Lehmann's bounds on three ¹A₁ levels of two electrons on charges 1, 3/2 and 1 (isosceles triangle with apex angle 120°, R = 1.25 bohr)

Two electrons move in the continuum around fixed point charges: X(1) and X(3) are each a distance R from X(2), at an angle of 120°, where R = 1.25. In atomic units Ĥ = h₁ + h₂ + 1/r₁₂, with h = −∇²/2 − 1/r_X(1) − (3/2)/r_X(2) − 1/r_X(3). Energies omit the Coulomb energy among the centres, 2·(3/2)/1.25 + 1/2.165 ≈ 2.862. The point group is C2v, with X(1) at (0, 1.08, −0.27), X(2) at (0, 0, 0.36) and X(3) at (0, −1.08, −0.27). In the sector ¹A₁ (totally symmetric), the levels are E₀ ≤ E₁ ≤ …, with each multiplet counted once. Enclose the lowest few together.

Energy bounds are rounded outwards (lower ones and ρ down, upper ones up), and certified gaps are rounded up. Heights above E₀ and their percentages come from the printed bounds.

The states of h below −0.293 are counted by the eigenvalues above 1 of its Birman–Schwinger kernel. Expanding that in 1518 Sturmians, with a bound on the rest, shows that eigenvalue number 31 is at most 0.948, so there are only 30: 13×a₁ + 7×b₂ + 7×b₁ + 3×a₂. Gaussian orbitals |i⟩ approximate those, and 5×a₁ + 2×b₂ + a₂ + 2×b₁ more allow for correlation. Bounds on their residuals prove h ≥ Σ eᵢ|i⟩⟨i| − 0.293(1 − P), where P projects on all 40. These are the main ones used below, with their radius about the centre of charge, their mean inverse distance from each kind of centre (which shows where they sit) and their e:

orbital | √⟨r²⟩ | ⟨1/r_X(1)⟩ | ⟨1/r_X(2)⟩ | e
1a₁ | 1.02 | 0.87 | 1.56 | −2.7360
1b₂ | 1.65 | 0.94 | 0.73 | −1.6445
2a₁ | 1.84 | 0.66 | 0.81 | −1.3374
3a₁ | 2.7 | 0.45 | 0.61 | −1.0205
4a₁ | 2.9 | 0.49 | 0.42 | −0.7634
5a₁ | 3.5 | 0.33 | 0.36 | −0.6343
6a₁ | 4.2 | 0.31 | 0.35 | −0.6124

Without repulsion a configuration has its bare energy, the sum of its e. A state with an electron outside P is only known to lie above −2.7360 − 0.293 = −3.0290, a ceiling on every bound from these orbitals. Bazley's projection restores part of the repulsion: by Cauchy–Schwarz, 1/r₁₂ is at least the operator that is (Q r₁₂ Q)⁻¹ on a set Q of configurations and 0 elsewhere, so that replacement lowers every level.

Alone in Q, a configuration is lifted by 1/⟨r₁₂⟩, which is less than its true ⟨1/r₁₂⟩, while the others stay at their bare energies. The lowest few are:

sector | configuration | bare | ⟨r₁₂⟩ | bare + 1/⟨r₁₂⟩ | ⟨1/r₁₂⟩
¹A₁ | (1a₁)² | −2.7360 − 2.7360 = −5.4720 | 1.297 | −4.70 | 1.02
¹A₁ | 1a₁ 2a₁ | −2.7360 − 1.3374 = −4.0734 | 1.803 | −3.52 | 0.771
¹A₁ | 1a₁ 3a₁ | −2.7360 − 1.0205 = −3.7565 | 2.560 | −3.37 | 0.557
¹A₁ | 1a₁ 4a₁ | −2.7360 − 0.7634 = −3.4994 | 2.902 | −3.15 | 0.438
¹A₁ | 1a₁ 5a₁ | −2.7360 − 0.6343 = −3.3703 | 3.433 | −3.08 | 0.354
¹A₁ | 1a₁ 6a₁ | −2.7360 − 0.6124 = −3.3484 | 4.043 | −3.10 | 0.337
¹A₁ | (1b₂)² | −1.6445 − 1.6445 = −3.2890 | 2.089 | −2.81 | 0.677

That projection supplies a ρ ≤ Eₙ. Take the lowest n Ritz functions ψ of K correlated Gaussians, with upper bounds λ and residuals r = (Ĥ − λ)ψ. If their matrix of (Ĥ − x)(Ĥ − ρ) has k negative eigenvalues, then at least k levels lie between x and ρ, so Eₙ₋ₖ > x. That is Lehmann's bound. Even with half its kinetic energy, h is certified to stay above −4. So with T the electrons' kinetic energy and any s > 0, Ĥ + c ≥ (T + s)/2 for c = 8 + s/2. Dividing the product by Ĥ + c gives a weighted bound, in which (ρ + c)μ takes the place of ‖r‖² when x is near λ, for a certified μ ≥ 2⟨r|(T + s)⁻¹|r⟩. For comparison, "one by one" estimates the gap from applying that to single functions from the top down, each taking as its ρ the better of the result for the level above and Bazley's bound on it.

¹A₁ has 18·19/2 (a₁⊗a₁) + 9·10/2 (b₂⊗b₂) + 9·10/2 (b₁⊗b₁) + 4·5/2 (a₂⊗a₂) = 271 configurations. With Q made from the lowest orbitals:

orbitals | size of Q | E₀ ≥ | E₁ ≥ | E₂ ≥ | E₃ ≥
1 | 1 | −4.7013 | −4.0734 | −3.7565 | −3.4994
2 | 2 | −4.6899 | −4.0734 | −3.7565 | −3.4994
3 | 4 | −4.6779 | −3.7565 | −3.5003 | −3.4994
4 | 5 | −4.6748 | −3.7565 | −3.5002 | −3.4994
6 | 12 | −4.6571 | −3.4980 | −3.3703 | −3.3484
9 | 18 | −4.6551 | −3.4952 | −3.3703 | −3.3484
13 | 34 | −4.6516 | −3.4840 | −3.3355 | −3.2522
30 | 153 | −4.6436 | −3.4788 | −3.3259 | −3.1453
35 | 202 | −4.6364 | −3.4642 | −3.3243 | −3.1416
40 | 271 | −4.5952 | −3.4457 | −3.3035 | −3.1374

Take n = 3, ρ = −3.138, s = 2 and c = 9. In brackets is each Ritz value's gap to its weighted lower bound, with both rounded outwards:

K | λ₀ | λ₁ | λ₂ | seconds
12 | −4.528 (1.304) | −3.366 (1.507) | −3.240 (1.485) | 0.6
24 | −4.547 (0.067) | −3.407 (0.667) | −3.280 (0.494) | 1.6
48 | −4.553 (0.017) | −3.421 (0.112) | −3.287 (0.150) | 4.2
96 | −4.5548 (0.0024) | −3.424 (0.016) | −3.289 (0.026) | 12
192 | −4.55504 (0.00025) | −3.4243 (0.0022) | −3.2892 (0.0034) | 37
384 | −4.555066 (0.000030) | −3.42438 (0.00028) | −3.28929 (0.00041) | 170

At K = 384, the certified gaps compare with the estimates from the matrix's diagonal alone:

level | ‖r‖²/(ρ − λ) | unweighted gap | μ(ρ + c)/(ρ − λ) | weighted gap | one by one
E₀ | 0.0645/1.417066 ≈ 0.046 | 0.047 | 7.08×10⁻⁶·5.862/1.417066 ≈ 2.9×10⁻⁵ | 0.000030 | 3.5×10⁻⁵
E₁ | 0.0604/0.28638 ≈ 0.21 | 0.22 | 1.34×10⁻⁵·5.862/0.28638 ≈ 0.00027 | 0.00028 | 0.00057
E₂ | 0.0503/0.15129 ≈ 0.33 | 0.34 | 1.03×10⁻⁵·5.862/0.15129 ≈ 0.00040 | 0.00041 | 0.00040

level | leading configurations (uncertified) | best enclosure | height above E₀
E₀ | (1a₁)² 95% | [−4.555096, −4.555066] | —
E₁ | 1a₁ 2a₁ 83%, 1a₁ 6a₁ 10% | [−3.42466, −3.42438] | [1.130406, 1.130716] (±0.014%)
E₂ | 1a₁ 3a₁ 79%, 1a₁ 7a₁ 14% | [−3.28970, −3.28929] | [1.265366, 1.265806] (±0.017%)